A ferromagnet with one antiferromagnetic bond on a trigonal bipyramid

For spins ½, Dᵢⱼ = 1/4 − Sᵢ·Sⱼ projects a pair on its singlet. Up to which K is the polarized state, of energy 0, a ground state?
  (a) H = D₁₂ + D₁₃ + 4D₁₄ + 4D₁₅ + D₂₃ + 4D₂₄ + 4D₂₅ + 4D₃₄ − K·D₃₅
  (b) H = D₁₂ + D₁₄ + D₁₅ + 2D₂₃ + D₂₄ + 2D₂₅ + 2D₃₄ + D₃₅ − K·D₁₃
  (c) H = D₁₂ + 3D₁₃ + 3D₁₄ + 3D₂₃ + 4D₂₄ + 3D₂₅ + 3D₃₄ + 3D₃₅ − K·D₁₅

Bounds are rounded outwards (lower ones down, upper ones up).

(a) By the octopus inequality of Caputo, Liggett and Richthammer, a star of positive couplings obeys Σᵢ JᵢDₖᵢ ≥ Σ JᵢJⱼDᵢⱼ/ΣJ, summed over the pairs of its ends, just as a star of conductances equals a mesh. Remove sites 4, 1 and 2 in turn:
  4D₁₄ + 4D₂₄ + 4D₃₄ ≥ (4/3)D₁₂ + (4/3)D₁₃ + (4/3)D₂₃, making (7/3)D₁₂, (7/3)D₁₃ and (7/3)D₂₃
  (7/3)D₁₂ + (7/3)D₁₃ + 4D₁₅ ≥ (49/78)D₂₃ + (14/13)D₂₅ + (14/13)D₃₅, making (77/26)D₂₃ and (66/13)D₂₅
  (77/26)D₂₃ + (66/13)D₂₅ ≥ (462/247)D₃₅, making (56/19)D₃₅
So H ≥ (56/19 − K)D₃₅, whatever the number of flipped spins.

One flipped spin with amplitudes cᵢ has 2⟨ψ|Dᵢⱼ|ψ⟩ = (cᵢ − cⱼ)². Take the network's voltages, in reverse order: c₃ = 19, c₅ = 0,
  c₂ = (7c₃ + 12c₅)/19 = 7
  c₁ = (7c₂ + 7c₃ + 12c₅)/26 = 7
  c₄ = (c₁ + c₂ + c₃)/3 = 11
Then 2⟨ψ|H|ψ⟩ = 12² + 4·4² + 4·7² + 12² + 4·4² + 4·7² + 4·8² − 19²K = 1064 − 361K. The threshold is exactly K = 56/19 ≈ 2.9474.

Subtracting the mean of c leaves this unchanged, and makes the squared norm 580 − 44²/5 = 964/5. At K = 3, then, the ground-state energy is at least 56/19 − 3 = −1/19 ≥ −0.0527 and at most (1064 − 1083)/(2·(964/5)) = −95/1928 ≤ −0.0492. Numerically (uncertified) it is −0.0493.

(b) Remove sites 4, 2 and 5 in turn:
  D₁₄ + D₂₄ + 2D₃₄ ≥ (1/4)D₁₂ + (1/2)D₁₃ + (1/2)D₂₃, making (5/4)D₁₂ and (5/2)D₂₃
  (5/4)D₁₂ + (5/2)D₂₃ + 2D₂₅ ≥ (25/46)D₁₃ + (10/23)D₁₅ + (20/23)D₃₅, making (24/23)D₁₃, (33/23)D₁₅ and (43/23)D₃₅
  (33/23)D₁₅ + (43/23)D₃₅ ≥ (1419/1748)D₁₃, making (141/76)D₁₃
So H ≥ (141/76 − K)D₁₃.

The voltages are c₁ = 76, c₃ = 0,
  c₅ = (33c₁ + 43c₃)/76 = 33
  c₂ = (5c₁ + 10c₃ + 8c₅)/23 = 28
  c₄ = (c₁ + c₂ + 2c₃)/4 = 26
Then 2⟨ψ|H|ψ⟩ = 48² + 50² + 43² + 2·28² + 2² + 2·5² + 2·26² + 33² − 76²K = 10716 − 5776K. The threshold is exactly K = 141/76 ≈ 1.8553.

The squared norm becomes 8325 − 163²/5 = 15056/5. At K = 2, then, the ground-state energy is at least 141/76 − 2 = −11/76 ≥ −0.1448 and at most (10716 − 11552)/(2·(15056/5)) = −1045/7528 ≤ −0.1388. Numerically it is −0.139.

(c) Remove sites 4, 2 and 3 in turn:
  3D₁₄ + 4D₂₄ + 3D₃₄ ≥ (6/5)D₁₂ + (9/10)D₁₃ + (6/5)D₂₃, making (11/5)D₁₂, (39/10)D₁₃ and (21/5)D₂₃
  (11/5)D₁₂ + (21/5)D₂₃ + 3D₂₅ ≥ (231/235)D₁₃ + (33/47)D₁₅ + (63/47)D₃₅, making (459/94)D₁₃ and (204/47)D₃₅
  (459/94)D₁₃ + (204/47)D₃₅ ≥ (108/47)D₁₅, making 3D₁₅
So H ≥ (3 − K)D₁₅.

The voltages are c₁ = 17, c₅ = 0,
  c₃ = (9c₁ + 8c₅)/17 = 9
  c₂ = (11c₁ + 21c₃ + 15c₅)/47 = 8
  c₄ = (3c₁ + 4c₂ + 3c₃)/10 = 11
Then 2⟨ψ|H|ψ⟩ = 9² + 3·8² + 3·6² + 3·1² + 4·3² + 3·8² + 3·2² + 3·9² − 17²K = 867 − 289K. The threshold is exactly K = 3.

The squared norm becomes 555 − 45²/5 = 150. At K = 4, then, the ground-state energy is at least 3 − 4 = −1 and at most (867 − 1156)/(2·150) = −289/300 ≤ −0.9633. Numerically it is −0.968.